Josephson array at offset charge 1/2 on the honeycomb bilayer: moment bootstrap

On the infinite honeycomb bilayer (one layer directly above the other), each site has a phase θ and an integer charge n = −i∂/∂θ. A site has 3 in-plane bonds and 1 interlayer bond. With ν = n − 1/2 and θ_ij = θ_i − θ_j,
H = ½ Σ ν_i² − (1/8) Σ_in-plane cos θ_ij − (1/8) Σ_interlayer cos θ_ij.
Bound the ground-state energy per site, e.

Bounds and proved ranges are rounded outwards (lower ends down, upper ends up). Gaps come from the rounded bounds.

A first lower bound is an uncertainty relation. Let C + iS = (1/8) Σ_in-plane exp i(θ − θ_j) + (1/8) exp i(θ − θ_interlayer) around a site, so that C² + S² ≤ 1/4. For A = ν − i(3/4)S, A†A ≥ 0 reads ν² ≥ ¾C − (9/16)S². A site's energy is at least ½ν² − ½C ≥ (9/32)C² − (1/8)C − 9/128, so e ≥ −97/1152. Using instead ν² ≥ 1/4 and C ≤ 1/2 gives −1/8.

Trial states give the upper bounds 0.0457 from a mean-field product with ⟨n⟩ = 0.50 and |⟨exp iθ⟩| = 0.62; 0.0422 from a product of clusters of 4 sites.

The bootstrap works with the moments of a large periodic lattice's ground state, which stays a ground state when averaged over the space group, complex conjugation, the global phase and (θ, ν) → (−θ, −ν). Let 1 be a neighbour of site 0 across an in-plane bond and 2 be a neighbour across an interlayer bond, with a prime for another such neighbour, and average over the choices. Products are Weyl-ordered. Then
e = ½⟨ν²⟩ − (3/16)⟨cos(θ₀ − θ₁)⟩ − (1/16)⟨cos(θ₀ − θ₂)⟩.
Minimizing this under constraints that the ground state obeys gives a lower bound. For any operators O, the matrix ⟨O†O′⟩ is positive (positivity), and ⟨[H, O]⟩ = 0 (stationarity). As no O can lower the energy, the matrix G(O, O′) = ½⟨O†[H, O′] + O′†[H, O]⟩ is positive too (stability). For example,
⟨[H, ν₀ exp i(θ₀ − θ₁)]⟩ = −1/16 − (1/8)⟨cos(θ₁ − θ₁′)⟩ − (1/16)⟨cos(θ₁ − θ₂)⟩ − ⟨ν₀ν₁ cos(θ₀ − θ₁)⟩ + ⟨ν₀² cos(θ₀ − θ₁)⟩ + (1/16)⟨cos(2θ₀ − 2θ₁)⟩ + (1/8)⟨cos(2θ₀ − θ₁ − θ₁′)⟩ + (1/16)⟨cos(2θ₀ − θ₁ − θ₂)⟩ = 0
⟨[H, ν₀ exp i(θ₀ − θ₂)]⟩ = −1/16 − (3/16)⟨cos(θ₁ − θ₂)⟩ − ⟨ν₀ν₂ cos(θ₀ − θ₂)⟩ + ⟨ν₀² cos(θ₀ − θ₂)⟩ + (1/16)⟨cos(2θ₀ − 2θ₂)⟩ + (3/16)⟨cos(2θ₀ − θ₁ − θ₂)⟩ = 0
G(ν, ν) = (3/16)⟨cos(θ₀ − θ₁)⟩ + (1/16)⟨cos(θ₀ − θ₂)⟩
G(exp(iθ), exp(iθ)) = 1/2
G(ν exp(iθ), ν exp(iθ)) = 1/8 + (3/2)⟨ν²⟩ + (3/16)⟨cos(θ₀ − θ₁)⟩ + (1/16)⟨cos(θ₀ − θ₂)⟩
G(exp(iθ), ν exp(iθ)) = 1/4 + ⟨ν²⟩

The first rung is positivity for the operators 1, ν₀, and ν_j and exp ±iθ_0j for the 4 neighbours j of site 0. Later rungs add stationarity and stability, which grow with the moments in use, and these groups of operators (not counting any that the first rung has):
phases (29 operators): exp iθ within three steps
far (33 operators): ν and exp iθ_ij on bonds with an end within one step
two-step (30 operators): exp iθ_ik for two-step paths ijk that contain site 0
doubles (44 operators): exp 2iθ_ij on bonds at site 0, and exp ±i(θ_ji + θ_jk) for paths ijk that contain site 0
kicks (26 operators): exp iθ_i times 1, ν_i, ν_j or exp iθ_ij on the same bonds
currents (16 operators): ν_i exp ±iθ_ij there
integers: ⟨O†N(N − 1)O′⟩ is positive for phase factors O, as N = n₀ or n₀ + n_j is a whole number
Each dual certificate is checked in interval arithmetic. Its residual is controlled by a priori bounds from ⟨ν²⟩ ≤ 0.76, which holds because e is at most the energy of n = 0.

Each row keeps the earlier constraints. Where there was a choice, the first column shows the gap that each candidate would leave, and the best was taken. Gaps to 0.0422 are relative to the best trial state's gain over the state n = 0, which is 1/8 − 0.0422 = 0.0828.
gap if added | added | moments | largest matrix | e ≥ | gap | seconds (other candidates excluded)
– | first rung | 13 | 14 | −0.0622 | 126% | 0.01
phases 126%, far 121%, two-step 107%, doubles 101%, kicks 88%, currents 89%, integers 87%, stationarity 126%, stability 126% | integers | 60 | 14 | −0.0301 | 87% | 0.03
phases 87%, far 81%, two-step 73%, doubles 65%, kicks 41%, currents 38%, stationarity 86%, stability 87% | currents | 67 | 30 | 0.0105 | 38% | 0.04
phases 33%, far 30%, two-step 24%, doubles 33%, kicks 33%, stationarity 38%, stability 37% | two-step | 201 | 60 | 0.0220 | 24% | 0.1
phases 24%, far 24%, doubles 24%, kicks 24%, stationarity 24%, stability 24% | far | 268 | 93 | 0.0227 | 24% | 0.2
phases 24%, doubles 22%, kicks 23%, stationarity 23%, stability 23% | doubles | 459 | 137 | 0.0236 | 22% | 0.8
phases 22%, kicks 22%, stationarity 21%, stability 21% | stability | 619 | 137 | 0.0245 | 21% | 1
phases 21%, kicks 21%, stationarity 21% | stationarity | 619 | 137 | 0.0249 | 21% | 1
phases 21%, kicks 21% | phases | 629 | 137 | 0.0249 | 21% | 2
– | kicks | 757 | 137 | 0.0255 | 20% | 2
The last rung has 77 stationarity equations. Its gap is 75% without integers, 23% without currents, 21% without two-step, 21% without kicks, 21% without phases, 21% without doubles and still 20% without any one of far, stability or stationarity.

Some optimal moments of the first and last rungs follow. They are uncertified, and quantities at an optimum use their unrounded values. Extremizing a moment on the last rung, with the energy held below the best trial state's, proves a range for it. A dash marks a first-rung moment that isn't in e.
moment | first rung | last rung | proved range
⟨ν²⟩ | 0.087 | 0.279 | 0.257 to 0.333
⟨cos(θ₀ − θ₁)⟩ | 0.42 | 0.46 | 0.31 to 0.50
⟨cos(θ₀ − θ₂)⟩ | 0.42 | 0.46 | 0.13 to 0.54
⟨ν₀ν₁⟩ | – | −0.05 | −0.14 to 0.08
⟨cos(2θ₀ − 2θ₁)⟩ | – | 0.02 | −0.05 to 0.10
At the last optimum, G(exp(iθ), ν exp(iθ))² ≤ G(exp(iθ), exp(iθ)) G(ν exp(iθ), ν exp(iθ)) reads 0.529² ≤ 0.500 × 0.658. In all, 0.0255 ≤ e ≤ 0.0422.

With integers, currents, two-step, far and doubles added, at other Josephson couplings:
factor | e ≥ | trial state's e | ⟨ν²⟩
1/4 | 0.1025 | 0.1076 | 0.249 to 0.271
1/2 | 0.0782 | 0.0880 | 0.249 to 0.302
2 | −0.104 | −0.071 | 0.25 to 0.53
4 | −0.409 | −0.350 | 0.30 to 0.85